Certified bond orders and spin densities of a five-site piece of the triangular lattice in the attractive Hubbard model

The sites, with one orbital each, lie on a triangular grid:

 1   2   3
   4   5

The seven nearest-neighbour bonds are 1–2–3, 4–5, 1–4, 2–4, 2–5 and 3–5. The Hamiltonian is H = −t Σ hᵢⱼ + U Σ nᵢ↑nᵢ↓, where hᵢⱼ = Σσ (c†ᵢσ cⱼσ + h.c.) hops along a bond. Here t = 1 and U = −4, so energies are in units of t.

Consider the lowest state of this finite lattice model with seven electrons and total spin S = Sᶻ = 1/2, or the equal mixture if there are several. We bound its expectation values of 12 local operators X, such as h₁₂, Sᶻ₄, n₂↑n₂↓ and S₁·S₂. A bond's order is ⟨hᵢⱼ⟩/2.

Bounds are rounded outwards (lower ones down, upper ones up). Ratios and percentages come from the printed numbers.

The one-electron levels are −2.935, −0.618, 0.463, 1.473 and 1.618, so seven free electrons leave an open shell, with one in the orbital at 1.473. Site by site, the frontier orbital is (0.43, −0.77, 0.43, 0.14, 0.14) at 1.473. A numerical eigenvector of spin 1/2 over 50 determinants shows that the lowest doublet has ⟨H⟩ ≤ −15.3406, against −15.1102 for the best determinant found, a correlation energy of 0.2304. So that doublet's ⟨X⟩ lies between the least and greatest values over all moments that obey its ceiling on ⟨H⟩, make ⟨A†B⟩ a positive semidefinite matrix, and have ⟨A†Z⟩ = 0 for Z = Σnᵢ − 7 and the total Sᶻ − 1/2 and S⁺. Operators that lead to an impossible sector are set to annihilate the state. They are also invariant under the symmetry (1↔3, 4↔5). A and B run over 1, cᵢσ, nᵢ, nᵢ↑nᵢ↓, cᵢ↑cᵢ↓ and the spins Sᵢ and the families below, together with adjoints, spin-rotated images and i ↔ j.

level | added | moments | ⟨H⟩ ≥ | room under the ceiling | room/correlation energy | seconds for all X
1 | nᵢ↓cᵢ↑ on the 5 sites | 113 | −15.8451 | 0.5045 | 219% | 1.2
2 | c†ⱼ↓cᵢ↑cᵢ↓ on the 7 bonds | 261 | −15.7538 | 0.4132 | 179% | 3.1
3 | nᵢcⱼ↑ on the 7 bonds; c†c and cc on all 10 pairs (the D, Q and G conditions) | 561 | −15.3421 | 0.0015 | 0.65% | 18
4 | stationarity conditions, ⟨[H, A†B]⟩ = 0, true of any eigenstate, for A and B of the form cᵢ↑ or nᵢ↓cᵢ↑ | 569 | −15.3414 | 0.0008 | 0.35% | 15

Each end of each interval on ⟨X⟩ has its own verified certificate.

X | free electrons | level 1 | level 2 | level 3 | level 4 | symmetry-averaged trial state
h₁₂ | 0.661 | [−0.03, 1.29] | [0.09, 1.23] | [0.8224, 0.9058] | [0.8574, 0.8711] | 0.8656
h₁₄ | 0.776 | [−0.05, 1.18] | [0.04, 1.03] | [0.2526, 0.2896] | [0.2665, 0.2759] | 0.2691
h₂₄ | 0.212 | [−0.27, 1.09] | [−0.17, 1.03] | [0.5461, 0.6368] | [0.5827, 0.6007] | 0.5951
h₄₅ | 1.409 | [−0.08, 1.57] | [0.09, 1.43] | [0.5014, 0.5590] | [0.5262, 0.5383] | 0.5283
h₁₂ − h₁₄ | −0.115 | [−1.04, 1.06] | [−0.75, 0.96] | [0.5499, 0.6355] | [0.5847, 0.6010] | 0.5965
Sᶻ₁ | 0.092 | [−0.03, 0.22] | [−0.02, 0.20] | [0.0685, 0.0805] | [0.0738, 0.0747] | 0.0742
Sᶻ₂ | 0.297 | [−0.08, 0.37] | [−0.07, 0.34] | [0.0391, 0.0551] | [0.0447, 0.0485] | 0.0458
Sᶻ₄ | 0.010 | [−0.02, 0.25] | [−0.01, 0.23] | [0.1454, 0.1587] | [0.1513, 0.1535] | 0.1529
n₁↑n₁↓ | 0.584 | [0.34, 0.94] | [0.38, 0.92] | [0.7134, 0.7548] | [0.7306, 0.7389] | 0.7356
n₂↑n₂↓ | 0.407 | [0.00, 0.93] | [0.02, 0.83] | [0.0960, 0.1318] | [0.1067, 0.1200] | 0.1095
S₁·S₂ | 0.000 | [−0.18, 0.10] | [−0.17, 0.10] | [−0.0501, −0.0400] | [−0.0459, −0.0438] | −0.0452
S₁·S₄ | −0.055 | [−0.13, 0.15] | [−0.13, 0.15] | [0.0057, 0.0098] | [0.0068, 0.0091] | 0.0083

Level 3 proves that ⟨h₁₂⟩ > ⟨h₁₄⟩, that the interaction lowers ⟨n₂↑n₂↓⟩ and that the interaction lowers ⟨S₁·S₂⟩. Subtracting level 4's intervals of h₁₂ and h₁₄ would give [0.5815, 0.6046], 1.42 times as wide as bounding the difference itself.

A worse trial state raises the ceiling. At level 3 the interval for h₁₄ then grows like this:

ceiling raised by | room | interval | width/√room
0 | 0.0015 | [0.2526, 0.2896] | 0.96
0.001 | 0.0025 | [0.2471, 0.2951] | 0.96
0.004 | 0.0055 | [0.2355, 0.3071] | 0.97
0.02 | 0.0215 | [0.1998, 0.3476] | 1.0

From the first row to the third, the width goes as the room to the power 0.51, near the ½ expected if the least energy at fixed ⟨X⟩ is quadratic in ⟨X⟩.